A stack of six layers of electrons

Fermions with the Coulomb interaction fill parallel planes, each with density 1/(πr_s²) and a neutralizing background in that plane, with no tunnelling. In Hartree units, we bound the ground-state energy per particle, ε, for d = 1.5, 5 and 8.

Layer | Height z | Charge | r_s | Flavours | Principal masses
1 | 0 | −1 | 4 | 6 | 5, 25
2 | d | −1 | 4 | 2 | 0.5
3 | 2d | −1 | 6 | 2 | 1
4 | 3d | −1 | 4 | 6 | 5, 45
5 | 4d | −1 | 8 | 2 | 5, 10
6 | 6d | −1 | 5 | 6 | 1, 4

Bounds on ε are rounded outwards (lower ones down, upper ones up). Gaps and the trial's gain come from the printed numbers.

A layer with ν flavours has kinetic energy at least t = 1/(ν m r_s²), and its Fermi sea has the exchange energy −8/(3π√ν r_s), with m the masses' geometric mean and exchange reduced by the ellipse. From above, each layer is independently a sea, a polarized sea or a crystal (a polarized determinant of Gaussians on a triangular lattice). Let x be its share of the particles.

Layer | Share x | t | Exchange | Best state | Kinetic | Potential
1 | 900/3901 | 0.000932 | −0.0833 | crystal | 0.0208 | −0.2569
2 | 900/3901 | 0.0625 | −0.150 | sea | 0.0625 | −0.1501
3 | 400/3901 | 0.0139 | −0.100 | crystal | 0.0352 | −0.1530
4 | 900/3901 | 0.000694 | −0.0805 | crystal | 0.0192 | −0.2569
5 | 225/3901 | 0.00110 | −0.0745 | crystal | 0.00768 | −0.1301
6 | 576/3901 | 0.00333 | −0.0673 | crystal | 0.0359 | −0.1887
So Σxt = 0.0168 and ε ≤ −0.171.

From below (Onsager, Lieb–Narnhofer), smear each charge of layer i, and its background, over a ball of radius Rᵢ, and let zᵢⱼ be the layers' distances. By Newton's theorem that can only lower repulsion. The smeared energy is positive, once the self-energies 3x/(5R) are added. A sheet's potential is −2πn|z|, so unsmearing the backgrounds costs xᵢ⟨|zᵢⱼ + h − h′| − zᵢⱼ⟩/r_s,j² for each ordered pair of layers, h and h′ being heights in their balls. Within a layer that's 18xR/(35r_s²). For hollow shells 3/5 and 18/35 become 1/2 and 2/3.

d = 1.5 | 1 | 2 | 3 | 4 | 5 | 6
R | 3.1 | 2.8 | 2.9 | 3.1 | 3.5 | 4.4
R/r_s | 0.78 | 0.70 | 0.48 | 0.78 | 0.44 | 0.88
self-energy | 0.0447 | 0.0494 | 0.0212 | 0.0447 | 0.0099 | 0.0201
own background | 0.0230 | 0.0208 | 0.0042 | 0.0230 | 0.0016 | 0.0134
The overlap 1–2 (3.1 + 2.8 > 1.5) costs 0.0131, 3–4 (2.9 + 3.1 > 1.5) costs 0.0061, 2–3 (2.8 + 2.9 > 1.5) costs 0.0053, 4–5 (3.1 + 3.5 > 1.5) costs 0.0043 and 2–4 (2.8 + 3.1 > 3) costs 0.0020. The remaining overlaps 1–3, 1–4, 1–5, 2–5, 3–5, 3–6, 4–6 and 5–6 together cost 0.0035. So ε ≥ 0.0168 − 0.1900 − 0.0860 − 0.0343, which certifies −0.294.

d = 5 | 1 | 2 | 3 | 4 | 5 | 6
R | 4.1 | 4 | 4.8 | 4 | 5.8 | 5.4
R/r_s | 1.0 | 1.0 | 0.80 | 1.0 | 0.73 | 1.1
self-energy | 0.0338 | 0.0346 | 0.0128 | 0.0346 | 0.0060 | 0.0164
own background | 0.0304 | 0.0297 | 0.0070 | 0.0297 | 0.0027 | 0.0164
The overlap 4–5 (4 + 5.8 > 5) costs 0.0009, 1–2 (4.1 + 4 > 5) costs 0.0009, 2–3 (4 + 4.8 > 5) costs 0.0008 and 3–4 (4.8 + 4 > 5) costs 0.0008. The remaining overlaps 3–5 and 5–6 together cost less than 0.0001. So ε ≥ 0.0168 − 0.1382 − 0.1159 − 0.0035, which certifies −0.241.

d = 8 | 1 | 2 | 3 | 4 | 5 | 6
R | 4.3 | 4.3 | 6.1 | 4.3 | 7.5 | 5.4
R/r_s | 1.1 | 1.1 | 1.0 | 1.1 | 0.94 | 1.1
self-energy | 0.0322 | 0.0322 | 0.0101 | 0.0322 | 0.0046 | 0.0164
own background | 0.0319 | 0.0319 | 0.0089 | 0.0319 | 0.0035 | 0.0164
The overlap 4–5 (4.3 + 7.5 > 8) costs 0.0002. The remaining overlaps 1–2, 2–3 and 3–4 together cost less than 0.0001. So ε ≥ 0.0168 − 0.1277 − 0.1245 − 0.0003, which certifies −0.236.

ε ≥ | d = 1.5 | d = 5 | d = 8
equal shells | −0.313 (R = 2.5) | −0.253 (R = 3.4) | −0.249 (R = 3.8)
unequal shells | −0.308 | −0.251 | −0.246
unequal balls | −0.294 | −0.241 | −0.236
best gap/0.188, the trial's gain over Σxt | 65% | 37% | 35%